Sum-rule bounds on the π polarizability of 2H-isoindole

2H-Isoindole, C₈H₇N, has the SMILES c1ccc2c[nH]cc2c1, whose order numbers its heavy atoms. It is held planar, with these (y, z) in Å and their images under y → −y: C1 (−0.72, −2.09), C3 (1.43, −0.92), C4 (0.73, 0.32), C5 (1.14, 1.65), N6 (0, 2.42). Hydrogens lie on the outer bisectors, with C–H = 1.09 Å and N–H = 1.01 Å. Ĥ is the Coulomb Hamiltonian of 10 π electrons (52 more are frozen) in 9 orbitals: π₁² π₂² π₃² π₄² π₅² of Hartree–Fock (RHF) in 6-31G, and the 4 virtual π combinations closest to the STO-3G space. Its rounded integrals define a finite-basis problem, not the continuum one. Energies are in Eh, with totals counted from E(RHF) = −361.310 Eh. The Fock levels are π₁ −0.576 (42% on N6), π₂ −0.464 (19% each on C1 and C2), π₃ −0.367 (20% each on C3 and C9), π₄ −0.317 (22% each on C4 and C8), π₅ −0.247 (26% each on C5 and C7), π₆ 0.187 (19% each on C3 and C9), π₇ 0.286 (23% each on C1 and C2), π₈ 0.328 (17% each on C5 and C7) and π₉ 0.484 (19% each on C4 and C8). Percentages are uncertified weights of orbitals on atoms and, below, of vectors in excitations i → a of the RHF determinant (only the largest are listed).

ψ is the lowest of 2676 ¹A₁ states (in C₂v). An excited state n, at ω above it, has strength s = |⟨n|Z|ψ⟩|², where Z sums the electrons' coordinates. Bound α_zz = 2Σs/ω, and likewise α_yy, in atomic units, from the sums m_k = Σsωᵏ, which are expectation values in ψ, and a sharp floor under ω. Bounds are rounded outwards. Widths are taken from the printed bounds; other table entries, intermediate steps and diagnostics use unrounded values.

Z takes ψ into 2675 excited ¹A₁ states, as 45% π₄ → π₆ and 38% π₅ → π₇. The lowest (41% π₄ → π₆) has ω ≥ Δ = 0.237. Both ψ and Δ come from an untimed diagonalization, and are then verified. The sums are m₀ = 8.98356, m₁ = 3.51766, m₂ = 1.43855 and m₃ = 0.632394. Putting every ω at Δ gives Unsöld's α_zz ≤ 2m₀/Δ = 17.967/0.237 ≈ 75.9. The mean is a₁ = m₁/m₀ = 0.39157, so by convexity α_zz ≥ 17.967/0.39157 ≈ 45.8. With the variance b₁² = m₂/m₀ − a₁² ≈ 0.00681, the worst case is a 2×2 matrix with elements a₁, b₁ and a* that has one level at Δ. That needs a* = 0.237 + 0.00681/(0.39157 − 0.237) ≈ 0.281, so α_zz ≤ 17.967/(0.39157 − 0.00681/0.2810) ≈ 49.0. From m₃ the true element is a₂ ≈ 0.7384, and 17.967/(0.39157 − 0.00681/0.7384) ≈ 46.99 is a lower bound again. In general the sums through m_2k fix k Lanczos steps, and α_zz = 2m₀/(a₁ − b₁²/(a₂ − b₂²/…)). As the derivatives of 1/ω alternate in sign, this is too low when cut off after a_k (Gauss), and too high when closed by the a* that puts a pole at Δ (Radau):
k | a_k | b_k | a* | α_zz ≥ | ≤ | width/middle
1 | 0.3916 | 0.08251 | 0.2810 | 45.8 | 49.0 | 6.8%
2 | 0.7384 | 0.2721 | 0.3989 | 46.99 | 47.38 | 0.83%
3 | 0.9249 | 0.4007 | 0.5422 | 47.129 | 47.208 | 0.17%
4 | 1.095 | 0.5279 | 0.7415 | 47.159 | 47.182 | 0.049%
5 | 1.285 | 0.6399 | 0.9904 | 47.1694 | 47.1765 | 0.015%

The 5 steps take 38 ms. At k = 2, Gauss puts the rounded strengths 8.548 at 0.373 and 0.436 at 0.757, and Radau 0.623 at 0.237, 8.181 at 0.392 and 0.179 at 0.900. The uncertified spectrum's main lines are 1.46 at 0.345 (20% π₂ → π₆), 3.55 at 0.362 (16% π₄ → π₆) and 2.72 at 0.394 (19% π₅ → π₇). Radau's pole at Δ gives 11% of its bound, but the real level only 1.9% of α_zz. The upper side has 52% of the unrounded slack. The oscillator strengths sum to 2m₁ = 7.04, against 10 active electrons.

Y takes ψ into 2616 excited ¹B₂ states, as 37% π₅ → π₆, 27% π₃ → π₈ and 18% π₄ → π₇. The lowest (68% π₅ → π₆) has ω ≥ Δ = 0.278. Here m₀ = 5.667, so α_yy ≤ 11.33/0.278 ≈ 40.8, and then:
k | a_k | b_k | a* | α_yy ≥ | ≤ | width/middle
1 | 0.4268 | 0.1098 | 0.3590 | 26.5 | 28.9 | 8.7%
2 | 0.6069 | 0.3340 | 0.7280 | 27.85 | 28.33 | 1.7%
3 | 0.9616 | 0.3657 | 0.8503 | 28.179 | 28.264 | 0.30%

By each table's last row, the difference α_zz − α_yy lies in [18.9054, 18.9975], and its sign is settled at k = 1. At a frequency ν < 0.237, 2/ω becomes 1/(ω − ν) + 1/(ω + ν). At k = 5, the ν² coefficient of α_zz lies in [342.9, 344.5], and α_zz(ν) in:
ν | k = 1 | k = 2 | k = 5
0.071 | [47.4, 51.5] | [48.72, 49.31] | [48.967, 48.986]
0.14 | [52.6, 61.7] | [54.5, 56.3] | [55.08, 55.20]
0.21 | [64.4, 120.1] | [68.3, 83.4] | [70.2, 72.5]